Quantum Max Cut on a triangulated polyhedron with 12 vertices

On 12 qubits, hᵢⱼ = (1 − SWAPᵢⱼ)/2 projects on a singlet. Bound the top eigenvalue λ of Σ hᵢⱼ over the 30 edges 1–2, 1–4, 1–5, 1–6, 2–3, 2–4, 2–6, 3–4, 3–6, 3–7, 4–5, 4–7, 4–9, 5–6, 5–9, 5–11, 5–12, 6–7, 6–11, 7–8, 7–9, 7–11, 8–9, 8–10, 8–11, 9–10, 9–12, 10–11, 10–12, 11–12.

Bounds are rounded outwards (lower ones down, upper ones up). Percentages come from the printed bounds, and the share of λ that the matching achieves is rounded down.

Any state's score bounds λ from below. A maximum cut, {1,3,4,6,8,9,11,12} | {2,5,7,10}, misses 1–4, 1–6, 3–4, 3–6, 4–9, 6–11, 8–9, 8–11, 9–12, 11–12, and scores 20/2 as a product state. Singlets on the matching 1–2, 3–7, 4–9, 5–12, 6–11, 8–10 leave 1/4 on the other edges, and score 6 + 24/4 = 12.

From above, a star of d edges has Σh ≤ (d+1)/2, so the positive parts of 2⟨h⟩ − 1 form a fractional matching. Its dual, yᵢ + yⱼ ≥ 1 with y = 1/2 on every vertex, gives λ ≤ (30 + 6)/2 = 18.

Squares of Hermitian operators are nonnegative, and expand by h² = h and {hᵢⱼ, hᵢₖ} = (hᵢⱼ + hᵢₖ − hⱼₖ)/2. Images are under the 8 symmetries generated by (1 3)(5 7)(8 12), (4 6)(9 11) and (1 12)(2 10)(3 8)(4 9)(6 11).
  (3 − 2(h₁,₂ + h₁,₄ + h₂,₄))² = 9 − 6(h₁,₂ + h₁,₄ + h₂,₄), weight 1, 8 images
  (3 − 2(h₁,₄ + h₁,₅ + h₄,₅))² = 9 − 6(h₁,₄ + h₁,₅ + h₄,₅), weight 1, 8 images
  (3 − 2(h₄,₅ + h₄,₉ + h₅,₉))² = 9 − 6(h₄,₅ + h₄,₉ + h₅,₉), weight 1, 4 images
The weighted sum is ≥ 0, with constant 8×9 + 8×9 + 4×9 = 180. Each coefficient of −h should reach 12:
  1–2, 2–3, 8–10, 10–12: 2×6 = 12
  8 edges like 1–4: 2×6 = 12
  1–5, 3–7, 5–12, 7–8: 2×6 = 12
  2–4, 2–6, 9–10, 10–11: 2×6 = 12
  8 edges like 4–5: 2×6 = 12
  4–9, 6–11: 2×6 = 12
So λ ≤ 180/12 = 15.

Diagonalization certifies 13.9153 ≤ λ ≤ 13.9154. Measured from the lower end, the stars are 29% off and these squares 7.8%. At level k of a hierarchy, a semidefinite program finds the best sum of squares of degree-k polynomials in Paulis or swaps:
  Pauli level 1 (18 moments): λ ≤ 18.7501, 35% off
  swap level 1 (274 moments, 0.1 s): λ ≤ 14.1423, 1.6% off
  Pauli level 2 (274 moments, 0.3 s): λ ≤ 14.0436, 0.92% off

Uncertified ⟨h⟩ at swap level 1 (in brackets, the top eigenstate), for one edge of each symmetry class: 0.59 (0.64) on 1–2, 0.48 (0.49) on 1–4, 0.49 (0.42) on 1–5, 0.39 (0.32) on 2–4, 0.44 (0.46) on 4–5, 0.43 (0.38) on 4–9. The relaxation puts 17.502 on the 55 pairs within {1…11}, where a total spin ≥ 1/2 allows (11 − 1)(11 + 3)/8 = 17.5. That constraint with its symmetry images gains almost nothing.

Total spin 6 scores 0. For each lower total spin S, the top eigenvalue, and its bound from swap level 1 with ⟨hS²⟩ = S(S+1)⟨h⟩ imposed:
  S = 5, irrep [11,1], dimension 12 − 1 = 11: x/2 ≈ 4.281, where x² − 13x + 38 = 0; bound 4.325
  S = 4, irrep [10,2], dimension 66 − 12 = 54: 7.771; bound 7.889
  S = 3, irrep [9,3], dimension 220 − 66 = 154: 10.301; bound 10.609
  S = 2, irrep [8,4], dimension 495 − 220 = 275: 12.257; bound 12.489
  S = 1, irrep [7,5], dimension 792 − 495 = 297: 13.231; bound 13.637
  S = 0, irrep [6,6], dimension 924 − 792 = 132: 13.915; bound 14.137
Only S = 0 has a bound reaching λ.

By the printed squares alone, the matching achieves 12/15 ≥ 80.0% of λ.